Rydberg blockade on a 37-site patch of the kagome lattice, at detuning Δ = −1

37 atoms sit on a triangular grid of spacing 1 (dots are empty):
   1   .   2   .   3   .   4   .
 5   6   7   8   9  10  11   .   .
   .  12   .  13   .  14   .   .
15  16  17  18  19  20  21  22  23
   .   .  24   .  25   .  26   .
 .   .  27  28  29  30  31  32  33
   .  34   .  35   .  36   .  37
A radius of 1.3 blockades 58 pairs. No such pair may be doubly excited. In units of half the Rabi frequency, H = −Σ σˣᵢ − Δk on the allowed configurations, where k counts excited atoms and Δ = −1. Bound the lowest energy E₀.

Bounds, including those on Hψ/ψ, ⟨k⟩ and the cliques' levels, are rounded outwards (lower ones down, upper ones up). Widths come from the printed bounds.

Keeping the blockade only inside the cliques {1,5,6}, {2,7,8}, {3,9,10}, {4,11}, {12,16,17}, {13,18,19}, {14,20}, {15}, {21,22,26}, {23}, {24,27,28}, {25,29,30}, {31,36}, {32,33,37}, {34}, {35} enlarges the space, which can only lower the energy. Each clique is then a superatom whose drive grows as √size, with lowest level −(−1 + √(1 + 4×3))/2 > −1.303, −(−1 + √(1 + 4×2))/2 = −1 and −(−1 + √(1 + 4×1))/2 > −0.619, so E₀ ≥ −9×1.303 − 3×1 − 4×0.619 = −17.203. Keeping it inside the larger parts {1…18} and {19…37}, with 3236 and 4687 states, certified diagonalization gives E₀ ≥ −7.545 − 7.909 = −15.454.

Off-diagonal elements are ≤ 0, so E₀ ≥ min Hψ/ψ for any ψ > 0 (Barta). The N(k) configurations with k excitations leave at most F(k) atoms free to be excited. Take ψ = 0.47ᵏ. Then Hψ/ψ (last column) is lowest for an excited set that leaves the most free:
k | N | F | −k/0.47 + k − 0.47F ≥
0 | 1 | 37 | −17.39
1 | 37 | 35 | −17.58
2 | 608 | 33 | −17.77
3 | 5868 | 31 | −17.96
4 | 37,074 | 29 | −18.15
5 | 161,806 | 26 | −17.86
6 | 501,738 | 23 | −17.58
7 | 1,119,638 | 21 | −17.77
8 | 1,800,739 | 18 | −17.49
9 | 2,069,133 | 16 | −17.67
10 | 1,664,763 | 13 | −17.39
11 | 905,766 | 11 | −17.58
12 | 315,059 | 8 | −17.3
13 | 64,115 | 6 | −17.48
14 | 6668 | 4 | −17.67
15 | 292 | 2 | −17.86
16 | 4 | 0 | −18.05
So this ψ gives E₀ ≥ −18.15. From above, ψ = 0.4ᵏ weights the rows by N×0.16ᵏ, mostly k = 1 (5.9%), k = 2 (15.5%), k = 3 (24.0%), k = 4 (24.3%), k = 5 (16.9%), k = 6 (8.4%) and k = 7 (3.0%). The unrounded weights give ⟨k⟩ ≥ 3.698, so E₀ ≤ −(−1 + 2/0.4)⟨k⟩ ≤ −14.79.

Now let ψ be any function of k. Barta gives E₀ ≥ −17.8 if every ratio r(k) = ψ(k+1)/ψ(k) has F(k)r(k) ≤ 17.8 + k − k/r(k−1). Rounding each down:
  r(0) = 17.8/37 → 0.481
  r(1) = (17.8 + 1 − 1/0.481)/35 → 0.4777
  r(2) = (17.8 + 2 − 2/0.4777)/33 → 0.4731
  r(3) = (17.8 + 3 − 3/0.4731)/31 → 0.4664
  then 0.4559, 0.4551, 0.4615, 0.4586, 0.4642, 0.4632, 0.4777, 0.5248, 0.8667, 2.6334, 6.6209, 15.2672
and finally 17.8 + 16 − 16/15.2672 ≈ 33 ≥ 0. This is a tridiagonal eigenproblem with squared off-diagonals (k+1)F(k) = 37, 70, 99, 124, 145, 156, 161, 168, 162, 160, 143, 132, 104, 84, 60, 32. Rayleigh's upper bound replaces F(k) by its mean (k+1)N(k+1)/N(k), giving 37, 65.7, 86.9, 101, 109, 112, 109, 103, 93.1, 80.5, 65.8, 50.1, 34.4, 20.4, 9.85, 3.51.

Barta's and Rayleigh's bounds, each optimized separately, with parameters counted after symmetry and widths relative to the 14.81 that driving provably gains:
  ψ(k), from the two tridiagonal eigenvalues (16 parameters): [−17.80, −14.81], 20%
The larger parts do better from below, and narrow that to [−15.454, −14.81], 4.3%.

Elsewhere ψ(k) gives [−8.31, −7.66] at Δ = −4, [−24.22, −19.59] at Δ = 0, [−44.15, −36.16] at Δ = 2 and [−321.60, −320.17] at Δ = 20. For large Δ the ends approach −16Δ − 32/Δ and −16Δ − 3.51/Δ.